Critical couplings of two, three and many bosons with the attraction e^(−r) + r·e^(−3r)

In the 3D continuum (ħ = 1), N bosons have H = Σ pᵢ²/2 − gΣ v(rᵢⱼ), with v = e^(−r) + r·e^(−3r). Let g(N) be the infimum of the g at which H takes negative values. Bound g(3), and compare with g(2).

Final and intermediate bounds are rounded outwards (lower ones down, upper ones up), with the terms of ⟨v⟩ rounded down and the closing ranges of g inwards. Gaps come from the printed bounds.

1. Reduction to a pair. Since Σ pᵢ² ≥ Σ (pᵢ − pⱼ)²/N, H is at least 2/N of a sum of two-body Hamiltonians with coupling Ng/2. So g(N) ≥ 2g(2)/N. As v ≥ 0, by Birman and Schwinger 1/g(2) is the largest eigenvalue of the s-wave kernel K = √v(r)·min(r, r′)·√v(r′) on r > 0. No eigenvalue is negative, so the largest lies between tr K²/tr K and √(tr K²) ≤ tr K.

2. The trace. tr K = ∫rv dr = 1 + 2/27 = 29/27, so g(2) ≥ 0.9310 and g(3) ≥ 2·0.9310/3 = 931/1500 ≥ 0.620.

3. The trace of the square. tr K² = 2∫vI dr, where I = ∫₀ʳ s²v ds = 56/27 − (2 + 2r + r²)e^(−r) − (2/27 + 2r/9 + r²/3 + r³/3)e^(−3r). Collecting equal exponents, tr K² = 2(56/27 − 7/4 + 56/243 − 113/432 − 13/1944) = 371/648. So 1.321 ≤ 1/√(tr K²) ≤ g(2) ≤ tr K/tr K² ≤ 1.877, and g(3) ≥ 2·1.321/3 = 1321/1500 ≥ 0.880.

4. Three bosons. In exp(−0.2(r₁₂ + r₁₃ + r₂₃)), integrating out the third particle gives r₁₂ the density (64r²/875 + 128r³/4375 + 256r⁴/65625)e^(−0.8r), so ⟨v⟩ ≥ 0.025083 + 0.016722 + 0.004954 + 0.002104 + 0.000886 + 0.000155 = 0.049904. By parts, the kinetic energy for each pair is 0.2⟨1/r⟩ = 2/35, and ⟨H⟩ < 0 once g⟨v⟩ exceeds it. So g(3) ≤ (2/35)/0.049904 ≤ 1.146.

5. Many bosons. With all in e^(−r/2), r₁₂ has the density (r²/16 + r³/16 + r⁴/48)e^(−r), so ⟨v⟩ ≥ 0.015625 + 0.023437 + 0.015625 + 0.001464 + 0.001464 + 0.000610 = 0.058225. The relative kinetic energy is (1/8)(N − 1), against gN(N − 1)⟨v⟩/2. So N·g(N) ≤ (1/4)/0.058225 ≤ 4.294, while step 1 gives N·g(N) ≥ 2.642.

Result: 0.880 ≤ g(3) ≤ 1.146. Relative to the lower bound on g(2), 1.321, the gaps are 39.8% (trace) and 20.1% (trace of the square). For 1.146 < g < 1.321, three bind and two don't. For 0.859 < g < 0.880, five have negative energy and three don't. Numerically g(2) ≈ 1.352 (uncertified).

Second case. N bosons have H = Σ pᵢ²/2 − gΣ v(rᵢⱼ), with v = e^(−r) + 6r·e^(−3r).

1. Reduction to a pair. As in the last case.

2. The trace. tr K = ∫rv dr = 1 + 4/9 = 13/9, so g(2) ≥ 0.6923 and g(3) ≥ 2·0.6923/3 ≥ 0.461.

3. The trace of the square. tr K² = 2∫vI dr, where I = ∫₀ʳ s²v ds = 22/9 − (2 + 2r + r²)e^(−r) − (4/9 + 4r/3 + 2r² + 2r³)e^(−3r). Collecting equal exponents, tr K² = 2(22/9 − 7/4 + 44/27 − 113/72 − 13/54) = 37/36. So 0.9863 ≤ 1/√(tr K²) ≤ g(2) ≤ tr K/tr K² ≤ 1.406, and g(3) ≥ 2·0.9863/3 ≥ 0.657.

4. Three bosons. In exp(−(1/4)(r₁₂ + r₁₃ + r₂₃)), integrating out the third particle gives r₁₂ the density (r²/7 + r³/14 + r⁴/84)e^(−r), so ⟨v⟩ ≥ 0.03571 + 0.02678 + 0.00892 + 0.02008 + 0.01004 + 0.00209 = 0.10362. By parts, the kinetic energy for each pair is (1/4)⟨1/r⟩ = 5/56, and ⟨H⟩ < 0 once g⟨v⟩ exceeds it. So g(3) ≤ (5/56)/0.10362 ≤ 0.862.

5. Many bosons. With all in e^(−0.6r), r₁₂ has the density (0.108r² + 0.1296r³ + 0.05184r⁴)e^(−1.2r), so ⟨v⟩ ≥ 0.02028 + 0.03319 + 0.02414 + 0.01249 + 0.01427 + 0.00679 = 0.11116. The relative kinetic energy is 0.18(N − 1), against gN(N − 1)⟨v⟩/2. So N·g(N) ≤ 0.36/0.11116 ≤ 3.239, while step 1 gives N·g(N) ≥ 1.9726.

Result: 0.657 ≤ g(3) ≤ 0.862. Relative to the lower bound on g(2), 0.9863, the gaps are 40.7% (trace) and 20.8% (trace of the square). For 0.862 < g < 0.9863, three bind and two don't. For 0.648 < g < 0.657, five have negative energy and three don't. Numerically g(2) ≈ 1.010 (uncertified).

Third case. N bosons have H = Σ pᵢ²/2 − gΣ v(rᵢⱼ), with v = e^(−r) + 27r·e^(−3r).

1. Reduction to a pair. As in the last case.

2. The trace. tr K = ∫rv dr = 1 + 2 = 3, so g(2) ≥ 0.3333 and g(3) ≥ 2·0.3333/3 = 0.2222.

3. The trace of the square. tr K² = 2∫vI dr, where I = ∫₀ʳ s²v ds = 4 − (2 + 2r + r²)e^(−r) − (2 + 6r + 9r² + 9r³)e^(−3r). Collecting equal exponents, tr K² = 2(4 − 7/4 + 12 − 113/16 − 39/8) = 37/8. So 0.4649 ≤ 1/√(tr K²) ≤ g(2) ≤ tr K/tr K² ≤ 0.6487, and g(3) ≥ 2·0.4649/3 ≥ 0.3099.

4. Three bosons. In exp(−(1/3)(r₁₂ + r₁₃ + r₂₃)), integrating out the third particle gives r₁₂ the density (64r²/189 + 128r³/567 + 256r⁴/5103)e^(−4r/3), so ⟨v⟩ ≥ 0.05331 + 0.04569 + 0.01740 + 0.15557 + 0.09573 + 0.02454 = 0.39224. By parts, the kinetic energy for each pair is (1/3)⟨1/r⟩ = 10/63, and ⟨H⟩ < 0 once g⟨v⟩ exceeds it. So g(3) ≤ (10/63)/0.39224 ≤ 0.4047.

5. Many bosons. With all in e^(−0.8r), r₁₂ has the density (0.256r² + 0.4096r³ + 2048r⁴/9375)e^(−1.6r), so ⟨v⟩ ≥ 0.02913 + 0.05377 + 0.04412 + 0.09262 + 0.12886 + 0.07470 = 0.4232. The relative kinetic energy is 0.32(N − 1), against gN(N − 1)⟨v⟩/2. So N·g(N) ≤ 0.64/0.4232 ≤ 1.513, while step 1 gives N·g(N) ≥ 0.9298.

Result: 0.3099 ≤ g(3) ≤ 0.4047. Relative to the lower bound on g(2), 0.4649, the gaps are 39.3% (trace) and 20.4% (trace of the square). For 0.4047 < g < 0.4649, three bind and two don't. For 0.3026 < g < 0.3099, five have negative energy and three don't. Numerically g(2) ≈ 0.4743 (uncertified).